Two electrons on a ring, between two solvable couplings

Two spin-polarized electrons on a ring have H = ½(p₁² + p₂²) + V, with V = 3/r along the chord r, for unit radius. For a radius of 3 bohr the energy is E/9 hartree. E is the lowest level with total angular momentum 1.

Bounds are rounded outwards (lower ones down, upper ones up), and λ's fraction of the way between the solvable couplings is rounded down. Relative errors come from the printed numbers.

Write the state as f(r) times the free state with momenta 0 and 1. On f, H = 1/2 + K + V, and means ⟨…⟩ have the weight r²/(4 − r²)^(1/2) on [0, 2]. Here Krᵏ = ¼k(k + 2) rᵏ − k(k + 1) rᵏ⁻². With V = λ/r and ε = E − 1/2, f = Σcₖrᵏ needs k(k + 1)cₖ = λcₖ₋₁ + [¼(k − 2)k − ε]cₖ₋₂, with c₀ = 1.

To end at degree 1 the series needs ε = 3/4, and then c₁ = (1/2)λ and c₂ = −1/8 + (1/12)λ². The largest zero of c₂, λ² = 3/2, λ ≈ 1.224745, gives the nodeless ground state f ≈ 1 + 0.6124r.

To end at degree 2 the series needs ε = 2, and then c₁ = (1/2)λ, c₂ = −1/3 + (1/12)λ² and c₃ = −(23/288)λ + (1/144)λ³. The largest zero of c₃, λ² = 23/2, λ ≈ 3.391165, gives likewise f ≈ 1 + 1.696r + 0.6250r².

ε(λ) is concave, being a minimum of linear functions, and λ = 3 lies at least 0.81944 of the way from 1.224745 to 3.391165, so ε ≥ 3/4 + 0.81944 × 5/4 ≥ 1.7743. The two exact states, used as trial states, give the tangents 3/4 + 1.775255 × 0.594165 ≤ 1.80480 and 2 − 0.391165 × 0.564683 ≤ 1.77912, whose slopes are their means of 1/r.

At λ = 3 itself, take ε = 1.687, the best from a scan, and stop at degree 2, working with exact coefficients and rounding only for display:
f ≈ 1 + 1.5r + 0.46883r²
(K + V − 1.687)f ≈ 0.001000r + 0.1467r².
Both are positive, so Barta gives ε ≥ 1.687.

⟨Krᵏ⟩ = 0 and ⟨r⟩ = μ = (16/3)/π ≈ 1.697653 give ⟨r²⟩ = 3, ⟨r³⟩ = (16/5)μ and ⟨r⁴⟩ = 10. So Barta's unrounded f has ⟨f²⟩ ≈ 25.495, mean 1.687 + 0.0914991 and variance 0.000137. The series ends at degree 3 with one change of sign at λ ≈ 1.918, where the second level is therefore at least 15/4, and it rises with λ, so Temple subtracts 0.000137/(15/4 − 1.7784991).

Against the estimate ε ≈ 1.77845210 from 14 powers:
method | ε | relative error
chord | ≥ 1.7743 | 0.23%
series of degree 2 | ≥ 1.687 | 5.1%
Temple | ≥ 1.778429 | 0.0013%
better tangent | ≤ 1.77912 | 0.038%
mean of Barta's f | ≤ 1.778500 | 0.0027%
Hence 2.278429 ≤ E ≤ 2.278500.